Necessary and sufficient conditions for the well e^(−r) + 2e^(−2r) to bind

In the continuum in three dimensions, H = −∇² − g v(r) (ħ = 1, mass ½), with v(r) = e^(−r) + 2e^(−2r). For angular momenta ℓ = 0, 1, 4, 5, 6, 7 and 12, bound the coupling at which the first bound state appears.

Bounds and their coefficients are rounded outwards (lower bounds down, sufficient couplings up). The table of lower bounds and the errors come from the printed numbers.

With t = ln r and λ = ℓ + ½, a sector binds exactly when some w(t), which stands for √r times the radial function, has ∫(w′² + λ²w²) dt < g∫q w² dt, where q = r²v. Hölder's inequality and the sharp Sobolev inequality on the line then require g^p I(p) ≥ C(2λ)^(2p−1), with I(p) = ∫q^p dt and C = p^p Γ(p)²/((p − 1)^(p−1) Γ(2p)) (Glaser–Martin–Grosse–Thirring). p = 1 is Bargmann's condition.

I(1) = ∫ [r e^(−r) + 2r e^(−2r)] dr = 1 + 1/2 = 3/2 = 1.5, so g ≥ 4λ/3
I(5/4) = ∫ r^(3/2) (e^(−r) + 2e^(−2r))^(5/4) dr ≈ 1.23457, so g ≥ 2.1784λ^(6/5)
I(3/2) = ∫ r²(e^(−r) + 2e^(−2r))^(3/2) dr ≈ 1.03850, so g ≥ 2.4902λ^(4/3)
I(2) = ∫ [r³e^(−2r) + 4r³e^(−3r) + 4r³e^(−4r)] dr = 3/8 + 8/27 + 3/32 = 661/864 ≈ 0.765046, so g ≥ 2.6403λ^(3/2)
I(3) = ∫ [r⁵e^(−3r) + 6r⁵e^(−4r) + 12r⁵e^(−5r) + 8r⁵e^(−6r)] dr = 40/243 + 45/256 + 288/3125 + 5/243 = 9787531/21600000 ≈ 0.453126, so g ≥ 2.5140λ^(5/3)
I(4) = ∫ [r⁷e^(−4r) + 8r⁷e^(−5r) + 24r⁷e^(−6r) + 32r⁷e^(−7r) + 16r⁷e^(−8r)] dr = 315/4096 + 8064/78125 + 35/486 + 23040/823543 + 315/65536 ≈ 0.284923, so g ≥ 2.3485λ^(7/4)
I(6) = ∫ [r¹¹e^(−6r) + 12r¹¹e^(−7r) + 60r¹¹e^(−8r) + 160r¹¹e^(−9r) + 240r¹¹e^(−10r) + 192r¹¹e^(−11r) + 64r¹¹e^(−12r)] dr ≈ 0.122718, so g ≥ 2.1164λ^(11/6)
p → ∞ is Hardy's bound. q peaks at r ≈ 1.54, where dq/dr = −r(r − 2)e^(−r) − 4r(r − 1)e^(−2r) vanishes, and q ≤ 0.72643 gives g ≥ 1.3765λ².

The resulting lower bounds on g are:
ℓ | p = 1 | 5/4 | 3/2 | 2 | 3 | 4 | 6 | ∞
0 | 0.666 | 0.948 | 0.9882 | 0.933 | 0.791 | 0.698 | 0.593 | 0.344
1 | 2.00 | 3.54 | 4.27 | 4.85 | 4.941 | 4.77 | 4.45 | 3.09
4 | 6.00 | 13.2 | 18.5 | 25.2 | 30.8 | 32.65 | 33.354 | 27.8
5 | 7.33 | 16.8 | 24.1 | 34.0 | 43.0 | 46.3 | 48.18 | 41.6
6 | 8.66 | 20.5 | 30.2 | 43.7 | 56.9 | 62.1 | 65.45 | 58.1
7 | 10.0 | 24.4 | 36.5 | 54.2 | 72.2 | 79.8 | 85.0 | 77.4
12 | 16.6 | 45.1 | 72.2 | 116 | 169 | 195 | 217 | 215

As v never rises, the s wave also needs √g ∫√v dr ≥ π/2 (Calogero–Cohn), and ∫√v dr ≈ 2.54255 gives g ≥ 0.381. Martin's s-wave condition is g² ∫v dr ∫r²v dr ≥ 1. Here ∫v dr = 1 + 1 = 2 and ∫r²v dr = 2 + 1/2 = 5/2 = 2.5, so g ≥ 0.447.

Any trial w gives a sufficient coupling, the left side's integral over the right's. Calogero's has a kink at r = R, and the Sobolev optimizers are smooth.
ℓ = 0: √min(r/R, R/r) with R = 1.4 gives 1/0.85771, or 1.166. √sech(ln(r/1.3)) gives (3π/8)/1.18576, or 0.9936.
ℓ = 1: min(r/R, R/r)^(3/2) with R = 1.5 gives 3/0.42657, or 7.04. sech²(3 ln(r/1.4)/4) gives (24/5)/0.957676, or 5.013.
ℓ = 4: min(r/R, R/r)^(9/2) with R = 1.5 gives 9/0.15854, or 56.8. sech⁵(9 ln(r/1.5)/10) gives (1536/77)/0.597611, or 33.3797.
ℓ = 5: min(r/R, R/r)^(11/2) with R = 1.5 gives 11/0.13045, or 84.4. sech⁵(11 ln(r/1.5)/10) gives (512/21)/0.503287, or 48.45.
ℓ = 6: min(r/R, R/r)^(13/2) with R = 1.5 gives 13/0.11075, or 117.4. sech⁸(13 ln(r/1.5)/16) gives (32768/935)/0.530311, or 66.086.
ℓ = 7: min(r/R, R/r)^(15/2) with R = 1.5 gives 15/0.096185, or 156.0. sech⁸(15 ln(r/1.5)/16) gives (98304/2431)/0.467314, or 86.533.
ℓ = 12: min(r/R, R/r)^(25/2) with R = 1.5 gives 25/0.057950, or 432. sech⁸(25 ln(r/1.5)/16) gives (163840/2431)/0.289976, or 232.5.

A validated node count gives the true thresholds, and relative errors are measured from the middle of its interval. The table has them for the better upper bound and for the best finite p above. Its last columns share out the latter's loss, unless that is negligible, between the two inequalities, in the true state (uncertified).
ℓ | between | upper bound's error | p | its error | Hölder's share | Sobolev's
0 | 0.99250 and 0.99251 | 0.11% | 3/2 | 0.43% | 86% | 14%
1 | 4.9838 and 4.9839 | 0.58% | 3 | 0.86% | 64% | 36%
4 | 33.37153 and 33.37154 | 0.024% | 6 | 0.053% | 72% | 28%
5 | 48.333 and 48.334 | 0.24% | 6 | 0.32% | 55% | 45%
6 | 66.0477 and 66.0478 | 0.058% | 6 | 0.91% | 53% | 47%
7 | 86.5148 and 86.5149 | 0.021% | 6 | 1.8% | 52% | 48%
12 | 230.14 and 230.15 | 1.0% | 6 | 5.7% | 52% | 48%